A ground-state mean from energy bounds: the transverse-field Ising model on an infinite decorated chain of three sites per cell

Each site has a spin ½ with Pauli matrices X, Y, Z, and a string is a product of these. H is the sum of h over all shifts of the site numbers by multiples of 3. Its ground-state energy is e₀ for each copy of h. Enclose ⟨O⟩ in any ground state that those shifts leave unchanged, for
  (a) h = −Z₁Z₃ − Z₁Z₅ − Z₂Z₃ − Z₃Z₅ − Z₃Z₆ − X₁ − X₂ − X₃
    O = Z₁Z₃ + Z₁Z₅ + Z₂Z₃ + Z₃Z₅ + Z₃Z₆
  (b) h = −3Z₁Z₃ − Z₁Z₅ − Z₂Z₃ − 4Z₃Z₅ − 4Z₃Z₆ − X₁ − 5X₂ − X₃
    O = X₁ + X₂ + X₃
  (c) h = −3Z₁Z₃ − Z₁Z₅ − Z₂Z₃ − Z₃Z₅ − 3Z₃Z₆ − X₁ − 4X₂ − X₃
    O = X₁

Bounds are rounded outwards (lower ones down, upper ones up). Percentages come from the rounded numbers as printed.

(a) For an upper bound, take these blocks side by side (unnormalized, with Z = 1 on ↑), repeated every three sites:
  4|↑⟩ + |↓⟩ on site 1, with ⟨X₁⟩ = 8/17, ⟨Z₁⟩ = 15/17
  6|↑⟩ + |↓⟩ on site 2, with ⟨X₂⟩ = 12/37, ⟨Z₂⟩ = 35/37
  7|↑⟩ + |↓⟩ on site 3, with ⟨X₃⟩ = 7/25, ⟨Z₃⟩ = 24/25
A term's mean is the product of its parts' means in the blocks. This gives ⟨h⟩ = −(15/17)·(24/25) − (15/17)·(35/37) − (35/37)·(24/25) − (24/25)·(35/37) − (24/25)·(24/25) − 8/17 − 12/37 − 7/25 ≤ −5.4944.

From here on, consider only states that H's shifts leave unchanged, so that a string and its shifts have the same mean. If K = h + λO has ⟨K⟩ ≥ L in every such state, then in a ground state λ⟨O⟩ is at least L minus the trial energy.

For λ = 1/2, K = −(1/2)Z₁Z₃ − (1/2)Z₁Z₅ − (1/2)Z₂Z₃ − (1/2)Z₃Z₅ − (1/2)Z₃Z₆ − X₁ − X₂ − X₃. On any set of mutually anticommuting strings P, Σ⟨P⟩² ≤ 1, because the operator Σ⟨P⟩P has the mean Σ⟨P⟩² and squares to that same number. These inequalities can be added with weights. The weighted sets
  3 × {Z₁Z₃, X₁}
  3 × {Z₂Z₃, X₂}
  2 × {Z₁Z₅, X₁}
  1 × {Z₁Z₅, X₅}
  2 × {Z₃Z₅, X₃}
  1 × {Z₃Z₅, X₅}
  3 × {Z₃Z₆, X₃}
add up to 3⟨Z₁Z₃⟩² + 3⟨Z₁Z₅⟩² + 3⟨Z₂Z₃⟩² + 3⟨Z₃Z₅⟩² + 3⟨Z₃Z₆⟩² + 5⟨X₁⟩² + 5⟨X₂⟩² + 5⟨X₃⟩² ≤ 15. By Cauchy–Schwarz, with each squared coupling divided by its coefficient in that sum,
  ⟨K⟩² ≤ 15·((1/4)/3 + (1/4)/3 + (1/4)/3 + (1/4)/3 + (1/4)/3 + 1/5 + 1/5 + 1/5) = 61/4,
so ⟨O⟩ ≥ (−√(61/4) + 5.4944)/(1/2) ≥ 3.178.

For λ = −2, K = −3Z₁Z₃ − 3Z₁Z₅ − 3Z₂Z₃ − 3Z₃Z₅ − 3Z₃Z₆ − X₁ − X₂ − X₃. The weighted sets
  2 × {Z₁Z₃, X₁}
  2 × {Z₂Z₃, X₂}
  1 × {Z₁Z₅, X₁}
  1 × {Z₁Z₅, X₅}
  1 × {Z₃Z₅, X₃}
  1 × {Z₃Z₅, X₅}
  2 × {Z₃Z₆, X₃}
add up to 2⟨Z₁Z₃⟩² + 2⟨Z₁Z₅⟩² + 2⟨Z₂Z₃⟩² + 2⟨Z₃Z₅⟩² + 2⟨Z₃Z₆⟩² + 3⟨X₁⟩² + 4⟨X₂⟩² + 3⟨X₃⟩² ≤ 10. By Cauchy–Schwarz,
  ⟨K⟩² ≤ 10·(9/2 + 9/2 + 9/2 + 9/2 + 9/2 + 1/3 + 1/4 + 1/3) = 1405/6,
so ⟨O⟩ ≤ (√(1405/6) − 5.4944)/2 ≤ 4.905.

Hence 3.178 ≤ ⟨O⟩ ≤ 4.905, which is 17% of [−5, 5]. Numerically (uncertified, on a ring of 12 sites) ⟨O⟩ ≈ 4.492.

(b) For an upper bound, take these blocks side by side, repeated every three sites:
  7|↑⟩ + |↓⟩ on site 1, with ⟨X₁⟩ = 7/25, ⟨Z₁⟩ = 24/25
  3|↑↑⟩ + |↑↓⟩ on sites 3 and 5, with ⟨X₃⟩ = 0, ⟨Z₃⟩ = 1, ⟨X₅⟩ = 3/5, ⟨Z₅⟩ = ⟨Z₃Z₅⟩ = 4/5
This gives ⟨h⟩ = −3·(24/25) − (24/25)·(4/5) − 4/5 − 4·(4/5) − 4 − 7/25 − 5·(3/5) = −14.928.

For λ = 1, K = −3Z₁Z₃ − Z₁Z₅ − Z₂Z₃ − 4Z₃Z₅ − 4Z₃Z₆ − 4X₂. The weighted sets
  5 × {Z₁Z₃}
  2 × {Z₂Z₃, X₂}
  2 × {Z₁Z₅, X₅}
  8 × {Z₃Z₅, X₅}
  7 × {Z₃Z₆}
add up to 5⟨Z₁Z₃⟩² + 2⟨Z₁Z₅⟩² + 2⟨Z₂Z₃⟩² + 8⟨Z₃Z₅⟩² + 7⟨Z₃Z₆⟩² + 12⟨X₂⟩² ≤ 24. By Cauchy–Schwarz,
  ⟨K⟩² ≤ 24·(9/5 + 1/2 + 1/2 + 16/8 + 16/7 + 16/12) = 7072/35,
so ⟨O⟩ ≥ (−√(7072/35) + 14.928) ≥ 0.713.

For λ = −1, K = −3Z₁Z₃ − Z₁Z₅ − Z₂Z₃ − 4Z₃Z₅ − 4Z₃Z₆ − 2X₁ − 6X₂ − 2X₃. The weighted sets
  5 × {Z₁Z₃, X₁}
  2 × {Z₂Z₃, X₂}
  2 × {Z₁Z₅, X₅}
  8 × {Z₃Z₅, X₅}
  6 × {Z₃Z₆, X₃}
add up to 5⟨Z₁Z₃⟩² + 2⟨Z₁Z₅⟩² + 2⟨Z₂Z₃⟩² + 8⟨Z₃Z₅⟩² + 6⟨Z₃Z₆⟩² + 5⟨X₁⟩² + 12⟨X₂⟩² + 6⟨X₃⟩² ≤ 23. By Cauchy–Schwarz,
  ⟨K⟩² ≤ 23·(9/5 + 1/2 + 1/2 + 16/8 + 16/6 + 4/5 + 36/12 + 4/6) = 4117/15,
so ⟨O⟩ ≤ (√(4117/15) − 14.928) ≤ 1.640.

Hence 0.713 ≤ ⟨O⟩ ≤ 1.640, which is 15% of [−3, 3]. Numerically ⟨O⟩ ≈ 0.974.

(c) For an upper bound, take these blocks side by side, repeated every three sites:
  |↑↓⟩ + 7|↓↓⟩ on sites 1 and 3, with ⟨X₁⟩ = 7/25, ⟨Z₁⟩ = −24/25, ⟨X₃⟩ = 0, ⟨Z₃⟩ = −1, ⟨Z₁Z₃⟩ = 24/25
  |↑⟩ + 2|↓⟩ on site 2, with ⟨X₂⟩ = 4/5, ⟨Z₂⟩ = −3/5
This gives ⟨h⟩ = −3·(24/25) − (−24/25)·(−3/5) − (−3/5)·(−1) − (−1)·(−3/5) − 3·(−1)·(−1) − 7/25 − 4·(4/5) = −11.136.

For λ = 1, K = −3Z₁Z₃ − Z₁Z₅ − Z₂Z₃ − Z₃Z₅ − 3Z₃Z₆ − 4X₂ − X₃. The weighted sets
  2 × {Z₁Z₃, X₃}
  1 × {Z₂Z₃, X₂}
  1 × {Z₁Z₅, X₅}
  1 × {Z₃Z₅, X₅}
  2 × {Z₃Z₆, X₃}
add up to 2⟨Z₁Z₃⟩² + ⟨Z₁Z₅⟩² + ⟨Z₂Z₃⟩² + ⟨Z₃Z₅⟩² + 2⟨Z₃Z₆⟩² + 3⟨X₂⟩² + 4⟨X₃⟩² ≤ 7. By Cauchy–Schwarz,
  ⟨K⟩² ≤ 7·(9/2 + 1 + 1 + 1 + 9/2 + 16/3 + 1/4) = 1477/12,
so ⟨O⟩ ≥ (−√(1477/12) + 11.136) ≥ 0.041.

For λ = −3/2, K = −3Z₁Z₃ − Z₁Z₅ − Z₂Z₃ − Z₃Z₅ − 3Z₃Z₆ − (5/2)X₁ − 4X₂ − X₃. The weighted sets
  5 × {Z₁Z₃, X₁}
  2 × {Z₂Z₃, X₂}
  2 × {Z₁Z₅, X₅}
  2 × {Z₃Z₅, X₅}
  4 × {Z₃Z₆, X₃}
add up to 5⟨Z₁Z₃⟩² + 2⟨Z₁Z₅⟩² + 2⟨Z₂Z₃⟩² + 2⟨Z₃Z₅⟩² + 4⟨Z₃Z₆⟩² + 5⟨X₁⟩² + 6⟨X₂⟩² + 4⟨X₃⟩² ≤ 15. By Cauchy–Schwarz,
  ⟨K⟩² ≤ 15·(9/5 + 1/2 + 1/2 + 1/2 + 9/4 + (25/4)/5 + 16/6 + 1/4) = 583/4,
so ⟨O⟩ ≤ (√(583/4) − 11.136)/(3/2) ≤ 0.625.

Hence 0.041 ≤ ⟨O⟩ ≤ 0.625, which is 29% of [−1, 1]. Numerically ⟨O⟩ ≈ 0.276.